Ground-state phase diagram of the 3-state Potts model on the fcc lattice

The infinite fcc lattice consists of the integer points (x, y, z) with x + y + z even, with metric R² = x² + y² + z². Each site has one of 3 colours s, and H = Σ J δ(sᵢ, sⱼ), counting each pair once, with couplings labelled by symmetry class.

class | R² | example | pairs per site
1 | 2 | (0,0,0) to (1,1,0) | 6
2 | 4 | (0,0,0) to (2,0,0) | 3

Bound the ground-state energy per site, E₀, for all real J₁ and J₂.

With spatial averages P = ⟨δ(sᵢ, sⱼ)⟩, the energy per site is E = 6J₁P₁ + 3J₂P₂. An inequality that holds in every state of a small cluster can be averaged over all the cluster's symmetry images. That makes it a linear constraint on these moments in any configuration, periodic or not. Below, a, b, c, … are the values on a cluster's sites, in order, and brackets give the classes of their pairs.

On the right triangle a (0,0,0), b (2,0,0), c (1,1,0) [ac, bc in class 1; ab in 2], weights 1, 1, −1 give ⟨Σ N²⟩ = 3 − 4P₁ + 2P₂ ≥ 1, or L₁ = 1 − 2P₁ + P₂ ≥ 0. Here N is the total weight of the sites of one colour, and 3 integers with a given sum have the least Σ N² when as equal as possible.
On the regular tetrahedron a (0,0,0), b (1,1,0), c (1,0,1), d (0,1,1) [all pairs in class 1], unit weights give ⟨Σ N²⟩ = 4 + 12P₁ ≥ 4+1+1, or L₂ = −1 + 6P₁ ≥ 0.
On a (1,−1,0), b (0,0,0), c (2,0,0), d (1,1,0), e (1,0,1) [ab, ac, ae, bd, be, cd, ce, de in 1; ad, bc in 2], unit weights give ⟨Σ N²⟩ = 5 + 16P₁ + 4P₂ ≥ 4+4+1, or L₃ = −1 + 4P₁ + P₂ ≥ 0.

These, with the obvious P₂ ≥ 0 and 1 − P₂ ≥ 0, enclose a polygon with 5 vertices. As E is linear, its least value at a vertex bounds E₀ from below.

vertex | k with Lₖ = 0 | P₁ | P₂ | E
I | 1 | 1 | 1 | 6J₁ + 3J₂
II | 1 | 1/2 | 0 | 3J₁
III | 2, 3 | 1/6 | 1/3 | J₁ + J₂
IV | 2 | 1/6 | 1 | J₁ + 3J₂
V | 3 | 1/4 | 0 | 3J₁/2

Periodic structures realize these:
I: colour 1 everywhere.
II: colour 1 where x + y − z ≡ 0 mod 4; otherwise colour 2 (2-site cell).
III: colour 1 where x − z ≡ 0 mod 3; colour 2 for 1; otherwise colour 3 (3-site cell).
IV: colour 1 at (0,0,0); colour 2 at (1,1,0); otherwise colour 3, with periods (2,0,0), (0,2,0), (0,0,2) (4-site cell).
V: colour 1 where 4x + 3y − 2z ≡ 0, 1, 3, 10 mod 12; colour 2 for 2, 4, 5, 7; otherwise colour 3 (12-site cell).

As all 5 are realized, the bound is always exact. A realized vertex is a ground state wherever no adjacent vertex (in brackets) is lower:
I: J₁ + J₂ ≤ 0 (II), J₁ ≤ 0 (IV).
II: J₁ + J₂ ≥ 0 (I), J₁ ≤ 0 (V).
III: J₂ ≥ 0 (IV), J₁ ≥ 2J₂ (V).
IV: J₁ ≥ 0 (I), J₂ ≤ 0 (III).
V: J₁ ≥ 0 (II), 2J₂ ≥ J₁ (III).

The last table starts from the box in which each moment has its own range, and admits the Lₖ by cluster size. It counts the region's vertices and those that a structure realizes. The searches whose results were kept took 0.3 s.

inequalities | vertices | realized | relative area
none | 4 | 1 | 1.76
up to 3 sites | 4 | 2 | 1.32
up to 4 sites | 4 | 3 | 1.02
up to 5 sites | 5 | 5 | 1.00